Bound states of a tree with ten attractive vertices and four leads

The wires are AB, AC, DE, EH, IJ of length 1; BD, CF, EG, FI, HK of length 2. Half-infinite leads start at D, H (two of them) and J. A continuous ψ has the energy ∫ψ′² + Σαψ(vertex)², with α = −2 at B, F, G and K; α = −1 at A, C, D, H, I and J; α = 0 at E. Count the levels λ = −κ² below the continuum, and bound them.

Bounds on λ and κ are rounded outwards (lower ones down, upper ones up), and for the supersolution κ coth κℓ is rounded down and κ/sinh κℓ up. Percentages and factors come from the printed bounds, and are rounded up.

For given vertex values, named after the vertices, the least energy is approached with ψ linear on the wires and nearly constant on the leads:

A² − B²/2 + C²/2 + D²/2 + 5E²/2 − F² − 3G²/2 + H²/2 + I²/2 − 3K²/2 − 2AB − 2AC − BD − CF − 2DE − EG − 2EH − FI − HK − 2IJ
= −(3/2)(G + E/3)² − (3/2)(K + H/3)² + (2/3)(H − 3E/2)² + (7/6)(E − 6D/7)² − (5/14)(D + 7B/5)² + (1/5)(B − 5A)² − 4(A + C/4)² + (3/4)(C − 2F/3)² − (4/3)(F + 3I/8)² + (11/16)(I − 16J/11)² − (16/11)J².

With six negative squares, there are exactly six negative levels.

Cutting every wire at its midpoint lowers all levels, and forcing ψ = 0 at a vertex's neighbours raises the lowest. Either way, each attractive vertex is left at the centre of a star, whose κ solves one equation.

vertex | cut star | pinned star
A | κ[2 tanh(κ/2)] = 1, κ ≤ 1.044 | unbound: Σ1/ℓ = 2 ≥ 1
B | κ[tanh(κ/2) + tanh(κ)] = 2, κ ≤ 1.362 | κ[coth(κ) + coth(2κ)] = 2, κ ≥ 0.742
C, I | κ[tanh(κ/2) + tanh(κ)] = 1, κ ≤ 0.888 | unbound: Σ1/ℓ = 3/2 ≥ 1
D | κ[1 + tanh(κ/2) + tanh(κ)] = 1, κ ≤ 0.562 | unbound: Σ1/ℓ = 3/2 ≥ 1
F | κ[2 tanh(κ)] = 2, κ ≤ 1.2 | κ[2 coth(2κ)] = 2, κ ≥ 0.957
G, K | κ[tanh(κ)] = 2, κ ≤ 2.066 | κ[coth(2κ)] = 2, κ ≥ 1.99
H | κ[2 + tanh(κ/2) + tanh(κ)] = 1, κ ≤ 0.391 | unbound: Σ1/ℓ = 3/2 ≥ 1
J | κ[1 + tanh(κ/2)] = 1, κ ≤ 0.739 | unbound: Σ1/ℓ = 1 ≥ 1

So −4.27 ≤ λ₁ ≤ −3.96.

For given vertex values, the least energy plus κ²∫ψ² is a quadratic form. Its matrix Q has the diagonal α + κ×(leads) + Σκ coth κℓ and the off-diagonals −κ/sinh κℓ. At κ = 2.01, (κ coth κℓ, κ/sinh κℓ) is (2.083, 0.549) for ℓ = 1; (2.011, 0.073) for ℓ = 2. Rounded down and applied to (1, 1, 1, 1, 1, 1, 20, 1, 1, 1, 7), Q gives

A: 3.166×1 − 0.549×(1 + 1) = 2.068
B: 2.094×1 − 0.549×1 − 0.073×1 = 1.472
C: 3.094×1 − 0.549×1 − 0.073×1 = 2.472
D: 5.104×1 − 0.073×1 − 0.549×1 = 4.482
E: 6.177×1 − 0.549×(1 + 1) − 0.073×20 = 3.619
F: 2.022×1 − 0.073×(1 + 1) = 1.876
G: 0.011×20 − 0.073×1 = 0.147
H: 7.114×1 − 0.549×1 − 0.073×7 = 6.054
I: 3.094×1 − 0.073×1 − 0.549×1 = 2.472
J: 3.093×1 − 0.549×1 = 2.544
K: 0.011×7 − 0.073×1 = 0.004

Such a positive vector with no negative row (a supersolution) makes Q positive semidefinite, so λ₁ ≥ −4.0401. In general Q has one negative pivot for each level below −κ². Take the pivots from A to K.

At κ = 2 they are 3.15, 1.98, 2.97, 5.07, 6.09, 2.00, 0.00046, 6.93, 3.07, 2.98, 0.00057, and at 1.999 the negative ones are G's −0.00054 and K's −0.00041, so −4.0000 ≤ λ₁, λ₂ ≤ −3.9960.
At κ = 1.128 they are 1.78, 0.172, 0.364, 1.60, 3.52, 0.069, −0.865, 3.59, 0.711, 0.584, −0.863, and at 1.127 the negative ones are G's −0.87, J's −0.67 and K's −0.86, so −1.2724 ≤ λ₃ ≤ −1.2701.
At κ = 1.02 they are 1.65, −0.053, 4.47, 2.69, 3.44, 0.087, −0.966, 3.22, 0.541, 0.024, −0.968, and at 1.019 the negative ones are B's −0.055, G's −0.97, J's −0.043 and K's −0.97, so −1.0404 ≤ λ₄ ≤ −1.0383.
At κ = 0.651 they are 1.27, −0.790, 0.800, 1.59, 2.48, −0.692, −1.30, 1.86, 1.10, 0.00018, −1.38, and at 0.65 the negative ones are B's −0.79, F's −0.69, G's −1.3, J's −0.0026 and K's −1.3, so −0.4239 ≤ λ₅ ≤ −0.4225.
At κ = 0.145 they are 1.01, −1.46, 0.199, 0.282, −0.988, 3.89, −1.78, −0.178, 1.02, −0.825, 0.017, and at 0.144 the negative ones are B's −1.5, E's −1.0, G's −1.8, H's −0.18, J's −0.84 and K's −0.047, so −0.02103 ≤ λ₆ ≤ −0.02073.

Against those upper bounds, κ² of the deepest cut stars overstates the binding energies by at most 6.9%, 6.9%, 47%, 39%, a factor of 2.6 and a factor of 39, and the supersolution, with κ set just above the numerical ground state's, overstates the first by at most 1.2%.

With R the inverse of the zero-energy form's matrix, changing one α by −1/Rᵥᵥ makes that form singular, and a level passes through zero.

vertex | α | Rᵥᵥ | the count becomes
A | −1 | −3/16 | 5 for α ≥ 13/3
B | −2 | 5/16 | 7 for α < −26/5
C | −1 | 1 | 7 for α < −2
D | −1 | −35/16 | 5 for α ≥ −19/35 ≈ −0.543
E | 0 | −3/4 | 5 for α ≥ 4/3
F | −2 | −3/4 | 5 for α ≥ −2/3
G | −2 | −3/4 | 5 for α ≥ −2/3
H | −1 | −3/16 | 5 for α ≥ 13/3
I | −1 | 0 | 6 for every α
J | −1 | −11/16 | 5 for α ≥ 5/11 ≈ 0.455
K | −2 | −11/16 | 5 for α ≥ −6/11 ≈ −0.545